12 repelling beads joined by 14 springs

Classical beads a to l move in three dimensions. Each of the springs ab, ak, bc, bk, cd, de, ef, fg, fl, gh, gl, hi, ij, jk has the energy r²/2, and each of the 66 pairs of beads adds 1/r, r being their distance. Springs can cross. Enclose the lowest energy E₀.

Bounds are rounded outwards (lower ones down, upper ones up), the best c down, and energies in other dimensions up. Gaps come from the printed bounds.

For any w > 0, 1/r ≥ m(w) − wr²/2 with m = (3/2)w^(1/3), and equality at w = 1/r³. Giving each pair a weight w leaves Σ m(w) plus a quadratic form in the positions, with the matrix Ω = L − L(w), where L is the springs' graph Laplacian and L(w) that of the weights. So Ω ⪰ 0 proves E₀ ≥ Σ m(w).

Equal weights. The degrees are 2, 3, 2, 2, 2, 3, 3, 2, 2, 2, 3, 2, and det(λ − L) = λ(λ − 1)(λ − 2)(λ − 3)²(λ − 4)(λ² − 4λ + 1)(λ² − 5λ + 2)(λ² − 6λ + 7). Its lowest nonzero root, 0.2679, must cover the eigenvalue 12w of L(w), so w = 0.02232 (rounded down) and E₀ ≥ 27.87.

Paths. There are 14, 14, 14, 14, 9, 1 pairs at graph distances D = 1, 2, 3, 4, 5, 6. Try w = c/D³. By Cauchy–Schwarz a pair's r² is at most D times the sum of r² along a shortest path, so it loads each spring there by c/D², shared equally among such paths. The loads, divided by c, are
bc ef gh jk: 1 + 3/4 + 4/9 + 5/16 + (9/2)/25 + (1/2)/36 = 2.7008
cd de hi ij: 1 + 2/4 + 4/9 + 6/16 + (9/2)/25 + (1/2)/36 = 2.5133
bk fg: 1 + 2/4 + 3/9 + 4/16 + (5/2)/25 = 2.1833
ab ak fl gl: 1 + 1/4 + 1/9 + 1/16 + 1/25 + (1/2)/36 = 1.4775
Loads up to 1 keep Ω ⪰ 0, so c ≈ 0.3703. The unrounded c gives m ≈ 1.0771, 0.5386, 0.3590, 0.2693, 0.2154, 0.1795 and E₀ ≥ 33.53. Testing Ω directly allows c = 0.4561, for 35.94.

Free weights. E is convex in the Gram matrix of the beads, so its minimum in 11 dimensions is easy to find, and its unrounded distances give the best w, here rounded down.
pairs | D | r | w | m
ab ak fl gl | 1 | 1.114 | 0.724 | 1.3469
bc ef gh jk | 1 | 1.471 | 0.314 | 1.0195
bk fg | 1 | 1.298 | 0.457 | 1.1554
cd de hi ij | 1 | 1.402 | 0.362 | 1.0690
ac aj el hl | 2 | 2.573 | 0.0587 | 0.5830
bd df gi ik | 2 | 2.772 | 0.0469 | 0.5409
bj ck eg fh | 2 | 2.573 | 0.0587 | 0.5830
ce hj | 2 | 2.695 | 0.051 | 0.5563
ad ai dl il | 3 | 3.884 | 0.017 | 0.3857
be cf gj hk | 3 | 3.857 | 0.0174 | 0.3887
bi dg dk fi | 3 | 3.626 | 0.0209 | 0.4132
cj eh | 3 | 3.433 | 0.0247 | 0.4368
ae ah cl jl | 4 | 4.921 | 0.00839 | 0.3048
bf gk | 4 | 4.718 | 0.00951 | 0.3178
bh cg ek fj | 4 | 4.397 | 0.0117 | 0.3405
ci dh dj ei | 4 | 4.052 | 0.015 | 0.3699
af ag bl kl | 5 | 5.661 | 0.00551 | 0.2649
bg fk | 5 | 4.894 | 0.00853 | 0.3065
ch ej | 5 | 4.364 | 0.012 | 0.3434
di | 5 | 4.210 | 0.0134 | 0.3563
al | 6 | 6.528 | 0.00359 | 0.2297
Ω has the diagonal 0.369, 1.326, 1.066, 1.063, 1.066, 1.326, 1.326, 1.066, 1.063, 1.066, 1.326, 0.369, and exact elimination finds only the positive pivots 0.369, 1.12, 0.689, 0.525, 0.410, 0.398, 0.890, 0.653, 0.451, 0.008, 0.0006. So E₀ ≥ 37.258. Weights of 14 digits (0.01 s) give 37.274024, and with the best of 150 descents in 3D,
37.274024 ≤ E₀ ≤ 37.274025.

Relative to the upper bound, the gap is 25% with equal weights, 10% with paths, 3.6% with the best c and under 0.0001% with free weights. The relaxed optimum spans 2 dimensions (numerically), with Σx² = 50.8, 22.3 along its principal axes. In a ground state the form ½ Σ Ω_ij x_i·x_j of the 14-digit weights can't exceed their gap, 1×10⁻⁶. Past its lowest 3, the eigenvalues of that Ω exceed 0.21, so the squared distances from a plane sum to at most 1×10⁻⁵. In 1D the best found is 51.200.